Ground-state positivity for the transverse-field Ising model on a triangle with a tail

Each site has a spin ½ with Pauli matrices X, Y, Z, and a string is a product of these. Without a trial state, bound ⟨O⟩ from below in every ground state, for
  (a) H = −2Z₁Z₂ − 2Z₁Z₃ − 2Z₂Z₃ − 2Z₃Z₄ − 2X₁ − 2X₂ − 5X₃ − 3X₄
    O = X₄
  (b) H = 2Z₁Z₂ + 2Z₁Z₃ + 2Z₂Z₃ − 2Z₃Z₄ − X₁ − X₂ − X₃ − 4X₄
    O = Z₃Z₄
  (c) H = −4Z₁Z₂ − 2Z₁Z₃ − 2Z₂Z₃ − 3Z₃Z₄ − 4X₁ − X₂ − X₃ − 4X₄
    O = Z₃Z₄

Lower bounds are rounded down. Percentages come from the rounded numbers as printed.

(a) No operator A can lower a ground state's energy E₀, so ⟨A†[H, A]⟩ = ⟨A†(H − E₀)A⟩ ≥ 0. Write Re for the Hermitian part. Squares have nonnegative means in any state. Take
  A₁ = 9Z₄ − 7iY₄
    [H, A₁] = 28Z₃X₄ + 54iY₄ − 42Z₄
    Re(A₁†[H, A₁]) = −756 + 196Z₃Z₄ + 780X₄
  A₂ = 4X₄ − 6Z₃Z₄ + 7iZ₃Y₄
    A₂†A₂ = 101 − 56Z₃Z₄ − 84X₄
Let W = 2Re(A₁†[H, A₁]) + 7A₂†A₂, and compare it with O term by term:
operator | coefficient in W | in 972·O
X₄ | 2·780 + 7·(−84) = 972 | 972
Z₃Z₄ | 2·196 + 7·(−56) = 0 | 0
1 | 2·(−756) + 7·101 = −805 | 0
So 972·O = W + 805. As ⟨W⟩ ≥ 0, ⟨O⟩ ≥ 805/972 ≥ 0.8281.

Numerically (uncertified) the mean is 0.945, of which the bound proves 88%.

(b) A commutator with H has mean 0 in any eigenstate. Take
  A₁ = 2Y₄ − iZ₃X₄ + 2iZ₄
    [H, A₁] = 8iZ₃X₄ − 20Y₄ + 2Y₃X₄ − 16iZ₄
    Re(A₁†[H, A₁]) = −80 + 36Z₃Z₄ + 2X₃ + 72X₄ + 4Y₃Y₄
  A₂ = 3 − 3X₄ − iY₃Z₄
    A₂†A₂ = 19 − 18X₄ + 6Y₃Y₄
  i[H, Z₃Y₄]/2 = −2X₄ − Y₃Y₄ + 4Z₃Z₄, whose mean is 0
Let W = 7Re(A₁†[H, A₁]) + 15A₂†A₂ + 117(i[H, Z₃Y₄]/2):
operator | in W | in 720·O
Z₃Z₄ | 7·36 + 117·4 = 720 | 720
X₃ | 7·2 = 14 | 0
X₄ | 7·72 + 15·(−18) + 117·(−2) = 0 | 0
Y₃Y₄ | 7·4 + 15·6 + 117·(−1) = 1 | 0
1 | 7·(−80) + 15·19 = −275 | 0
So 720·O = W + 275 − 14X₃ − Y₃Y₄. As ⟨W⟩ ≥ 0 and no string's mean exceeds 1 in size, ⟨O⟩ ≥ (275 − 14 − 1)/720 = 13/36 ≥ 0.3611.

Numerically the mean is 0.385, of which the bound proves 94%.

(c) Take
  A₁ = 2X₄ + iZ₃Y₄
    [H, A₁] = −12iZ₃Y₄ − 6X₄ − 2Y₃Y₄ + 8Z₃Z₄
    Re(A₁†[H, A₁]) = −24 + 30Z₃Z₄ + 2X₃ + 8X₄
  i[H, Z₃Y₄]/2 = −3X₄ − Y₃Y₄ + 4Z₃Z₄, whose mean is 0
Let W = 2Re(A₁†[H, A₁]) + 5(i[H, Z₃Y₄]/2):
operator | in W | in 80·O
Z₃Z₄ | 2·30 + 5·4 = 80 | 80
X₃ | 2·2 = 4 | 0
X₄ | 2·8 + 5·(−3) = 1 | 0
Y₃Y₄ | 5·(−1) = −5 | 0
1 | 2·(−24) = −48 | 0
So 80·O = W + 48 − 4X₃ − X₄ + 5Y₃Y₄. Thus ⟨O⟩ ≥ (48 − 4 − 1 − 5)/80 = 0.475.

Numerically the mean is 0.570, of which the bound proves 83%.